Second-order bounds on the occupation of 13a″ in 1,2-dithiolane

1,2-Dithiolane, C₃H₆S₂, has the SMILES C1CSSC1, whose order numbers its heavy atoms. The conformer taken has these (x, y, z) in Å and their images under x → −x: C1 (0, −0.39, 0.65), C2 (−1.23, 0.18, −0.06), S3 (−1.04, −0.09, −1.82), H on C1 (0, −1.48, 0.57), H on C1 (0, −0.12, 1.71), H on C2 (−1.34, 1.24, 0.16), H on C2 (−2.15, −0.34, 0.25). Ĥ is the Coulomb Hamiltonian of 8 electrons (48 more are frozen) in 8 orbitals: 11a″² 15a′² 16a′² 12a″² of Hartree–Fock (RHF) in cc-pVDZ, and the span of their 4 most occupied MP2 natural virtuals. Its rounded integrals define a finite-basis problem, not the continuum one. Energies are in Eh, with totals counted from E(RHF) = −912.159 Eh. The Fock levels are 11a″ −0.458, 15a′ −0.436, 16a′ −0.416, 12a″ −0.301, 13a″ 0.226, 14a″ 0.485, 17a′ 0.563 and 18a′ 0.672. Percentages are uncertified weights of vectors in excitations i → a of the RHF determinant (only the largest are listed).

ψ is the lowest of 900 ¹A′ states (in Cs), and A is the occupation of 13a″, the number of electrons in that orbital. Operators are projected on these states. Enclose ⟨A⟩ in ψ with a width quadratic in the error of the trial states φ: configuration interaction truncated by excitation rank. A sharp floor under the second level may be used. Bounds are rounded outwards. Widths are taken from the printed bounds; other table entries, intermediate steps and diagnostics use unrounded values.

As exceptions, shares of the width and ratios quoted in the text come from the printed numbers. The bound s on the sine of φ's angle to ψ is rounded up.

The one-electron matrix of A has the rounded eigenvalues 0 (×7), 1. Filling the unrounded ones from either end with 4 pairs gives A₋ = 0 ≤ A ≤ A₊ = 2. The second ¹A′ level (97% 12a″ → 13a″), rounded down, is β = 0.195. A verified Cholesky factorization of Ĥ − β plus a rank-one term proves that only ψ lies below it (this step needs the whole matrix, and is not timed below). Let E and a be the means in φ, r = (Ĥ − E)φ, σ = ‖r‖ and f = (A − a)φ. By Temple and Eckart, the sine of φ's angle to ψ is at most s = σ/√(σ² + (β − E)²).

For x ⊥ φ, subtracting [Ĥ, |x⟩⟨φ| − |φ⟩⟨x|] from A leaves ⟨A⟩ unchanged since ψ is an eigenstate (the hypervirial theorem). In φ, the mean becomes a′ = a − 2⟨r, x⟩ and the spread ρ = ‖f − Kx‖, where K is Ĥ − E projected off φ. Splitting ψ along and across φ then puts ⟨A⟩ between a′ ∓ 2sρ + s²(A∓ − a′ ∓ 2σ‖x‖), and solving Kx ≈ f removes the term linear in s.

CISDTQ5 has E = −0.0345 and σ = 0.002874, so s = 0.002874/√(0.002874² + 0.2295²) ≈ 0.0126. It has a = 0.016380, ‖f‖ = 0.1661 and ⟨r, f⟩ = 0. On f, K has mean 0.91719 and root mean square 0.94587, so the best multiple is x = (0.91719/0.94587²) f = 1.03 f, with ρ = 0.1661×√(1 − (0.91719/0.94587)²) ≈ 0.0406. With x minimizing ρ among m vectors f, Kf, …:
m | ms | ρ | ‖x‖ | a′ | 2sρ | lower | upper
0 | – | 0.166 | 0 | 0.016380 | 0.00416 | 0.0122 | 0.0209
1 | 2 | 0.0406 | 0.170 | 0.016380 | 0.00102 | 0.0153 | 0.0178
2 | 6 | 0.0188 | 0.190 | 0.016394 | 0.000471 | 0.0159 | 0.0172
4 | 9 | 0.00742 | 0.200 | 0.016384 | 0.000186 | 0.01619 | 0.01689
8 | 13 | 0.000955 | 0.204 | 0.016385 | 2.39×10⁻⁵ | 0.01635 | 0.01672
16 | 18 | 2.50×10⁻⁵ | 0.204 | 0.016385 | 6.27×10⁻⁷ | 0.01638 | 0.01670

At m = 16 the bounds are 0.016385 − 6.27×10⁻⁷ − 0.000157×(0.016 + 0.0012) and 0.016385 + 6.27×10⁻⁷ + 0.000157×(1.984 + 0.0012). The two terms in ρ are then 0.39% of the width, against 96% at m = 0. The last x is 60% 15a′² → 13a″², 15% 12a″² → 13a″² and 8.0% 11a″ → 13a″, and its largest contributions to a′ − a are 7.6×10⁻⁷ (15a′² 16a′² 12a″² → 13a″² 14a″² 17a′²), 5.9×10⁻⁷ (11a″² 15a′² 12a″² → 13a″² 14a″² 18a′²) and 5.8×10⁻⁷ (15a′² 16a′² 12a″² → 13a″² 17a′² 18a′²).

Diagonalization gives 0.0163858, from which these errors are counted. Each row uses the first m within 15% of its best width, and the last column divides its width by 0.0164, the distance from RHF's 0 to the uncertified true 0.0164 (A₋ or A₊ marks a bound no better than that):
φ | dimension | σ | s | error of a | of the last a′ | width at m = 0 | m used | lower | upper | relative width
RHF | 1 | 0.215 | 0.742 | −0.016 | −0.016 | 1.1 | 0 | A₋ | 1.1 | 67
CISD | 81 | 0.0410 | 0.177 | −0.0012 | −0.00033 | 0.14 | 4 | 0.011 | 0.082 | 4.3
CISDT | 289 | 0.0367 | 0.159 | −0.00082 | −0.00023 | 0.12 | 4 | 0.012 | 0.069 | 3.5
CISDTQ | 611 | 0.00408 | 0.0178 | −1.4×10⁻⁵ | −2.1×10⁻⁶ | 0.013 | 8 | 0.01634 | 0.01705 | 0.043
CISDTQ5 | 819 | 0.00287 | 0.0126 | −5.8×10⁻⁶ | −8.8×10⁻⁷ | 0.0087 | 16 | 0.01638 | 0.01670 | 0.020
CISDTQ56 | 891 | 0.000185 | 0.000807 | −3.5×10⁻⁸ | <10⁻⁸ | 0.00055 | 16 | 0.0163857 | 0.0163871 | 8.5×10⁻⁵

For RHF the commutator gains less than 15%. From CISD to CISDTQ56, s falls 220-fold, the plain width 250-fold and the corrected one 51000-fold. The largest changes of occupation from RHF are 15a′ −0.019, 12a″ −0.018, 13a″ +0.016, 14a″ +0.015 and 17a′ +0.012 (uncertified).